Driven two-photon Jaynes–Cummings model: lowest level of a sector

A doublet (σz = ±1, σ₊ = σ₋† = |↑⟩⟨↓|) couples to an untruncated oscillator a. In units of a's quantum,
H = a†a + 0.25σz + 0.2(a²σ₊ + a†²σ₋) + 0.25(σ₊ + σ₋).
Enclose the lowest energy E among the states that H connects to |0,↓⟩ (no quanta).

Bounds are rounded outwards (lower ones down, upper ones up). Gaps, misses and percentage errors come from the printed numbers.

a²σ₊ annihilates |0,↓⟩, and σ₊ and a†²σ₋ alternately generate |0,↓⟩, |0,↑⟩, |2,↓⟩, |2,↑⟩, |4,↓⟩, …. In this chain d(n) = ⟨n|H|n⟩ and β(n) = ⟨n−1|H|n⟩², counting sites from 0.
|2j,↓⟩: d(2j) = 2j − 0.25, β(2j) = 0.04(2j)(2j−1).
|2j,↑⟩: d(2j+1) = 2j + 0.25, β(2j+1) = 0.0625.
Thus d = −0.25, 0.25, 1.75, 2.25, 3.75, 4.25, 5.75, 6.25, … and β = 0, 0.0625, 0.08, 0.0625, 0.48, 0.0625, 1.2, 0.0625, ….

For any weight q > 0, a link can lower the energy by at most qψ(n)² + (β/q)ψ(n−1)², by a completed square. So H ≥ diag R, with R(n) = d(n) − q(n) − β(n+1)/q(n+1) and q(0) = 0. The weights q(2j) = 0.5(2j) and q(2j+1) = 0.5 give
R(2j) = 2j − 0.25 − 0.5(2j) − 0.125 = j − 0.375,
R(2j+1) = 2j + 0.25 − 0.5 − 0.08(2j+1) = 1.84j − 0.33.
So R = −0.375, −0.33, 0.625, 1.51, 1.625, … and E ≥ R(0) = −0.375.

Now keep sites 0 to 3 exact. For the tail, q(2j) = 0.8(2j) and q(2j+1) = 2 give
R(2j) = 2j − 0.25 − 0.8(2j) − 0.03125 = 0.4j − 0.28125,
R(2j+1) = 2j + 0.25 − 2 − 0.05(2j+1) = 1.9j − 1.8.
Beyond site 3, R(n) ≥ R(4) = 0.51875 ≥ x = −0.3596, so there the pivots of H − x, eliminated inwards by p(n) = d(n) − x − β(n+1)/p(n+1), are at least q(n). From q(4) = 3.2, rounding down:
p(3): 2.6096 − 0.48/3.2 → 2.4596
p(2): 2.1096 − 0.0625/2.4596 → 2.0841
p(1): 0.6096 − 0.08/2.0841 → 0.5712
p(0): 0.1096 − 0.0625/0.5712 → 0.0001
All are positive, so E ≥ −0.3596. The state ψ = (50, −22, 3) has Σψ² = 2993 and Σdψ² = −625 + 121 + 15.75 = −488.25, and the links subtract 2(1100√0.0625 + 66√0.08) ≥ 587.33, so ⟨H⟩ ≤ (−488.25 − 587.33)/2993 ≤ −0.3593.

The coupling lowers the level by S = d(0) − E ≈ 0.109. Each row is a separate certificate, whose pivots keep more digits than the worked ones.
last site kept | lower (pivots) | upper (chain cut there) | gap/S | time
1 | −0.3614 | −0.3535 | 0.072 | 3 ms
2 | −0.359464 | −0.359371 | 8.5e-4 | 3 ms
3 | −0.3594459 | −0.3594415 | 4.0e-5 | 3 ms
4 | −0.359444862 | −0.359444834 | 2.6e-7 | 2 ms

The bound −0.375 misses by 14% of S, of which 66% is ⟨R⟩ − R(0) and 34% the dropped squares. Uncertified, ⟨a†a⟩ ≈ 0.00597 and ⟨σz⟩ ≈ −0.679.

Second-order perturbation theory about site 0 gives −0.25 − 0.0625/0.5 ≈ −0.37500, which is too low by 14% of S. Fourth order adds (0.0625/0.5²)(0.0625/0.5 − 0.08/2) ≈ 0.02125, and the sum, −0.35375, is too high by 5.2% of S.

With the couplings scaled by λ, new round weights, and the miss and S taken from each row's upper bound:
λ | bound from the least R | E | its miss/S
0.25 | −0.28125 | [−0.25774, −0.25773] | 304%
0.5 | −0.28125 | [−0.28004, −0.28003] | 4.1%
1.5 | −0.47500 | [−0.47062, −0.47061] | 2.0%
2 | −0.6500 | [−0.6022, −0.6021] | 14%
3 | −1.0000 | [−0.9067, −0.9066] | 14%